The best order of 7 unequal ions in a linear harmonic trap

7 classical particles move on the x axis: 4 of kind A (charge q = 1, trap energy 0.5x² + 0.1x) and 3 of kind B (charge q = 3, trap energy 1.5x² − 1.5x). A pair at distance r adds qq′/r. Find the order in the ground state, and enclose its energy E₀.

Bounds, including the cost of other orders, are rounded outwards (lower ones down, upper ones up), and the closest rival's energy down and its slack up. Percentages come from the printed bounds.

In a fixed order each pair energy is convex in x′ − x, so it lies above its tangent at trial positions, a constant force qq′/r². The particles then decouple. With G the net force on one from the others and the linear term, minimizing kx²/2 − Gx, where k = q, gives E ≥ E_trial − Σ (kx − G)²/(2k) for that whole order. Take AAAABBB at −3.03, −2.25, −1.58, −0.94, 0.01, 1.28, 2.67. For each later particle, a row gives the distance, the pair energy and the force on that particle.
A₁ | 0.78, 1.28205, 1.644 | 1.45, 0.68966, 0.476 | 2.09, 0.47847, 0.229 | 3.04, 0.98684, 0.325 | 4.31, 0.69606, 0.161 | 5.7, 0.52632, 0.092
A₂ | 0.67, 1.49254, 2.228 | 1.31, 0.76336, 0.583 | 2.26, 1.32743, 0.587 | 3.53, 0.84986, 0.241 | 4.92, 0.60976, 0.124
A₃ | 0.64, 1.5625, 2.441 | 1.59, 1.88679, 1.187 | 2.86, 1.04895, 0.367 | 4.25, 0.70588, 0.166
A₄ | 0.95, 3.15789, 3.324 | 2.22, 1.35135, 0.609 | 3.61, 0.83102, 0.23
B₅ | 1.27, 7.08661, 5.58 | 2.66, 3.38346, 1.272
B₆ | 1.39, 6.47482, 4.658
particle | G | kx | slack
A₁ | −3.027 | −3.03 | 4.50×10⁻⁶
A₂ | −2.219 | −2.25 | 0.000481
A₃ | −1.557 | −1.58 | 0.000265
A₄ | −1.01 | −0.94 | 0.00245
B₅ | 0.071 | 0.03 | 0.000280
B₆ | 3.8 | 3.84 | 0.000267
B₇ | 8.042 | 8.01 | 0.000171
The rows' pair energies sum to 4.6594 + 5.04295 + 5.20412 + 5.34026 + 10.47007 + 6.47482, and the trap adds 15.24280. The minimum for AAAABBB is therefore in [52.4305, 52.4345].

trial for AAAABBB | lower | upper | gap/E₀
equal spacing 0.9 from −3.2, matched to the equilibrium | 23 | 57 | 65%
equilibrium rounded to 0.1 | 51.1 | 52.5 | 2.7%
equilibrium rounded to 0.01 | 52.4305 | 52.4345 | 0.0076%
equilibrium rounded to 0.001 | 52.43402 | 52.43417 | 0.00029%

The closest rival, AAABABB, taken at −3, −2.2, −1.5, −0.5, 0.4, 1.3, 2.7, has the unbalanced forces 0.072, 0.0658, 0.0555, 0.1577, −0.5557, 0.2794, −0.1748, so it can't go below its energy less its slack, 53.296 − 0.183 = 53.113. Certifying all 35 orders at their equilibria, in interval arithmetic, took 0.06 s. The table has the lowest 14 and the highest two.
rank | order | spacings | E, at least
1 | AAAABBB | 0.78, 0.67, 0.64, 0.95, 1.27, 1.39 | 52.43416
2 | AAABABB | 0.79, 0.69, 0.99, 0.87, 0.93, 1.39 | 53.284
3 | AAABBAB | 0.80, 0.70, 1.00, 1.24, 0.89, 1.03 | 53.93
4 | AAABBBA | 0.80, 0.70, 1.01, 1.26, 1.29, 1.10 | 54.32
5 | AABAABB | 0.82, 1.07, 0.84, 0.58, 0.90, 1.38 | 54.39
6 | AABABAB | 0.83, 1.08, 0.87, 0.90, 0.89, 1.02 | 54.96
7 | AABABBA | 0.83, 1.08, 0.88, 0.92, 1.29, 1.10 | 55.33
8 | ABAAABB | 1.24, 0.85, 0.56, 0.56, 0.90, 1.38 | 55.77
9 | AABBAAB | 0.83, 1.09, 1.24, 0.83, 0.60, 1.00 | 55.80
10 | AABBABA | 0.83, 1.09, 1.25, 0.86, 0.95, 1.10 | 56.08
11 | ABAABAB | 1.25, 0.86, 0.58, 0.88, 0.89, 1.02 | 56.29
12 | AABBBAA | 0.84, 1.10, 1.26, 1.23, 0.94, 0.75 | 56.65
13 | ABAABBA | 1.25, 0.86, 0.58, 0.89, 1.28, 1.10 | 56.66
14 | ABABAAB | 1.26, 0.89, 0.90, 0.83, 0.59, 0.99 | 57.04
34 | BBABAAA | 1.32, 0.83, 0.87, 0.85, 0.63, 0.73 | 61.94
35 | BBBAAAA | 1.34, 1.18, 0.80, 0.57, 0.61, 0.73 | 62.75
The first equilibrium's energy is at most 52.43417. So 52.43416 ≤ E₀ ≤ 52.43417, and the ground state is AAAABBB. Any other order costs at least 0.84 more, about 1.6% of E₀.